The low levels of an electron and 5 charges in a centred tetrahedron

Centre 1 (charge 4) is at the origin; centres 2–5 (charge −0.1) are 4 from the origin along (1,1,1), (1,−1,−1), (−1,1,−1) and (−1,−1,1). They are held fixed. An electron in ℝ³, at distances r₁, …, r₅ from them, has H = −½Δ − 4/r₁ + 0.1/r₂ + 0.1/r₃ + 0.1/r₄ + 0.1/r₅ in atomic units. Which levels lie below −0.605, and in what order?

Bounds are rounded outwards (lower ones down, upper ones up). Gaps come from the printed bounds.

The point group Td makes the sites within {2–5} equivalent. Its 5 symmetry sectors are named here by a function that belongs to each, about the centroid, (s) being the invariant one; (x²−y²) is 2-fold, and (x,y,z) and (z(x²−y²)) are 3-fold. The second level of (s) is called 2(s). One s orbital on each of the 5 sites spans 2×(s) and (x,y,z), and the 15 p orbitals span (s), 3×(x,y,z), (x²−y²) and (z(x²−y²)).

Charge 4 alone has shells at −8, −2 and −8/9, and the others add 0.100 at its site. First-order perturbation theory within each shell is uncertified, and its states, described in brackets, needn't resemble the true ones. Matched to each sector's levels by rank, it puts 1(s) (1s) near −7.900, 2(s) (2s) near −1.900, 1(x,y,z) (2p) near −1.900, 2(x,y,z) (mostly 3p) near −0.7969, 3(s) (3s) near −0.7931, 1(x²−y²) (3d) near −0.7928 and 3(x,y,z) (mostly 3d) near −0.7832.

By Birman–Schwinger, the levels below −(1.1)²/2 are as many as the eigenvalues above 1.1 of Σ ZᵢPᵢₙ/n, where Zᵢ is site i's charge and Pᵢₙ projects on its shell n of Sturmians (hydrogen orbitals with exponent 1.1) in the inner product of −½Δ + 0.605. Past shell N, 0 ≤ 1/n ≤ 1/(N+1). The count is largest with 1/(N+1) for the charge 4 and 0 for the negative ones, and smallest the other way round. The larger count is finite once 4/(N+1) < 1.1, from N = 3 on. Interval arithmetic gives these numbers of levels in each sector, and of states in all:
N | (s) | (x,y,z) | (x²−y²) | others | states | time
2 | ≥2 | ≥1 | ≥0 | ≥0 | ≥5 | 5 ms
3 | 3 | 3 | 1 | 0 | 14 | 8 ms
So exactly 14 states, not counting spin, lie below −0.605.

Moving the exponent from 1.1 until a count changes encloses each level E.
level | N=4 (50 ms) | N=8 (0.1 s) | N=13 (1.7 s) | functions | last gap/(−E)
1(s) | [−8.00, −7.68] | [−8.00, −7.82] | [−7.942, −7.871] | 246 | 0.9%
2(s) | [−1.97, −1.83] | [−1.917, −1.871] | [−1.913, −1.886] | 246 | 1%
3(s) | [−0.837, −0.757] | [−0.800, −0.778] | [−0.799, −0.785] | 246 | 2%
1(x,y,z) | [−1.99, −1.83] | [−1.932, −1.887] | [−1.909, −1.896] | 579 | 0.7%
2(x,y,z) | [−0.850, −0.769] | [−0.812, −0.790] | [−0.8026, −0.7950] | 579 | 1%
3(x,y,z) | [−0.832, −0.754] | [−0.797, −0.777] | [−0.7872, −0.7821] | 579 | 0.7%
1(x²−y²) | [−0.854, −0.770] | [−0.804, −0.790] | [−0.7947, −0.7925] | 337 | 0.3%
Of 15 pairs of levels in different sectors, these columns order 9, 9 and 11. N = 13 proves 1(s) < (2(s), 1(x,y,z), overlapping) < (2(x,y,z), 3(s), 1(x²−y²), 3(x,y,z), not fully ordered).

The counts are also what Lehmann's method needs. If (H−λ)(H+0.605) is negative on the span of m independent trial functions of a sector, the top m of its counted levels lie above λ. With Ritz's upper bounds, even-tempered s, p, d and f Gaussians of that symmetry give
1(s) in [−7.90030, −7.89998], 2(s) in [−1.90035, −1.89998] and 3(s) in [−0.79481, −0.79388] (104 functions, 3.7 s);
1(x,y,z) in [−1.90015, −1.89998], 2(x,y,z) in [−0.79790, −0.79712] and 3(x,y,z) in [−0.78452, −0.78378] (135 functions, 11 s);
1(x²−y²) in [−0.79367, −0.79293] (50 functions, 5.2 s).
Taking the better of each pair of bounds, 1(s) < (2(s), 1(x,y,z), overlapping) < 2(x,y,z) < 3(s) < 1(x²−y²) < 3(x,y,z).

Among the pairs of levels in different sectors that the first-order estimate orders, these bounds confirm 14 and reverse none.

With all lengths times 1.5, N = 13 gives 1(s) in [−8.00, −7.88], 2(s) in [−1.945, −1.915], 1(x,y,z) in [−1.951, −1.926], 2(x,y,z) in [−0.833, −0.821], 3(s) in [−0.827, −0.812], 1(x²−y²) in [−0.8278, −0.8214] and 3(x,y,z) in [−0.827, −0.815]. These enclosures don't show that any pair changes order.